Closed-form bounds for a C₂₁H₁₅ radical with four hexagons in the Hubbard model

The molecule is C₂₁H₁₅, with the SMILES [CH2]c1cc2ccccc2c2cccc(-c3ccccc3)c12. Its 21 carbons, numbered in that order, have one π orbital each, and the 24 bonds are 1–2–…–20, 2–21, 4–9, 10–21, 14–21 and 15–20. The Hamiltonian is H = −t Σ hᵢⱼ + U Σ nᵢ↑nᵢ↓, where hᵢⱼ = Σσ (c†ᵢσ cⱼσ + h.c.) hops along a bond. Here t = 1 and U = 6, so energies are in units of t.

We bracket E₀, the lowest energy of this finite lattice model with 21 π electrons, from the bond graph and its spectrum. Working figures are rounded, while bounds come from interval arithmetic.

Bounds are rounded outwards (lower ones down, upper ones up), and working figures to the nearest. Gaps and percentages come from the printed bounds, and a percentage after “at least” is rounded down.

The graph is bipartite, with the 11 atoms 1, 3, 5, 7, 9, 11, 13, 15, 17, 19 and 21 on one sublattice and 10 on the other, so by Lieb's theorem the ground state has spin 1/2. Its adjacency matrix A has one zero eigenvalue, and the others are ±x, where y = x² solves y¹⁰ − 24y⁹ + 242y⁸ − … + 224 = 0. So x = 2.5131, 2.1815, 1.8939, 1.6660, 1.4142, 1.1885, 1.0941, 1, 0.7435 and 0.6328. Dropping the repulsion gives E₀ ≥ −2Σx ≥ −28.656.

At half filling the repulsion equals 3Σ(nᵢ − 1)². Shared equally among each atom's bonds, it leaves 24 dimers, whose lowest states are singlets at w/2 − √(w²/4 + 4), with w the mean of 6/degree over the two ends.

degrees | bonds | w | energy ≥
1 and 3 | 1 | 4 | −0.8285
2 and 2 | 9 | 3 | −1.0000
2 and 3 | 8 | 5/2 | −1.1085
3 and 3 | 6 | 2 | −1.2361

These add up to −26.1131. Give each atom all of its repulsion and half of each hop. Its d neighbours act as one orbital with hopping √d/2, so that star's lowest energy is 1.5 − √(2.25 + d). With one of degree 1, 13 of degree 2 and seven of degree 3, E₀ ≥ −0.3028 − 13×0.5616 − 7×0.7913 = −13.1427.

Langer and Mattis's bound splits H − 31.5 by spin, into two copies of Tσ + 1.5Σsᵢ(nᵢσ − ½), where Tσ is one spin's hopping and sᵢ = 2nᵢ,−σ − 1 = ±1 is conserved. With s the diagonal matrix of those signs, each is at least −½tr√(A² + 2.25 − 1.5(As + sA)). Changing sign on one sublattice reverses only the last term, so by concavity it can be dropped:
E₀ ≥ 31.5 − tr√(A² + 2.25) ≈ 31.5 − 2(2.9267 + 2.6474 + 2.4160 + 2.2418 + 2.0615 + 1.9138 + 1.8566 + 1.8028 + 1.6742 + 1.6280) − 1.5 = −12.3376, and the certified bound is E₀ ≥ −12.338.

For upper bounds, let the two spins fill the negative levels of −A with opposite staggered potentials ±Δ. At Δ = 2.6, with ω = √(x² + Δ²), each eigenvalue ±x contributes −x²/ω to the hopping energy and Δ/ω to the total staggered moment.

x | eigenvalues | ω | x²/ω | Δ/ω
2.5131 | 2 | 3.6160 | 1.7466 | 0.7190
2.1815 | 2 | 3.3940 | 1.4022 | 0.7661
1.8939 | 2 | 3.2167 | 1.1151 | 0.8083
1.6660 | 2 | 3.0880 | 0.8988 | 0.8420
1.4142 | 2 | 2.9597 | 0.6757 | 0.8785
1.1885 | 2 | 2.8588 | 0.4941 | 0.9095
1.0941 | 2 | 2.8208 | 0.4244 | 0.9217
1.0000 | 2 | 2.7857 | 0.3590 | 0.9333
0.7435 | 2 | 2.7042 | 0.2044 | 0.9615
0.6328 | 2 | 2.6759 | 0.1496 | 0.9716
0.0000 | 1 | 2.6000 | 0.0000 | 1.0000

The hopping energy is −14.9398, and the moment per atom is m = 0.87729. Each atom's double occupancy is (1 − mᵢ²)/4, and uneven moments only lower the total, so this spin-density wave's repulsion is at most 31.5(1 − m²) ≈ 7.2564, and E₀ ≤ −7.683. A self-consistent unrestricted determinant reaches −7.704, with |n↑ − n↓| = 0.95 (1), 0.89 (3, 5, 6, 7, 8, 11, 12, 13, 16, 17, 18, 19, 20), 0.85 (14, 21) and 0.84 (2, 4, 9, 10, 15) on the atoms in brackets.

A product of singlets puts the six-electron ground state on the hexagons {4, 5, 6, 7, 8, 9}, {10, 11, 12, 13, 14, 21} and {15, 16, 17, 18, 19, 20} (at most −2.6485 each) and the two-electron one on 2–3 (3 − √13 = −0.6056), and leaves one electron on atom 1. The other five bonds average to zero, so E₀ ≤ −8.551.

With the product of singlets, −12.338 ≤ E₀ ≤ −8.551, a gap of 44% of that state's binding energy from separate atoms. A matrix-product state of bond dimension 200 reaches −9.781, so at least 32% of that gap is on the upper side. Redoing the closed-form constructions at other U gives:

U | E₀ ≥ | ≤ spin-density wave | ≤ product of singlets | gap to the best of these
0.5 | −26.286 | −26.036 | −23.591 | 0.96%
1 | −24.170 | −23.424 | −21.364 | 3.2%
2 | −20.624 | −18.266 | −17.464 | 13%
4 | −15.602 | −11.025 | −11.834 | 32%
8 | −10.104 | −5.861 | −6.616 | 53%
16 | −5.686 | −2.982 | −3.427 | 66%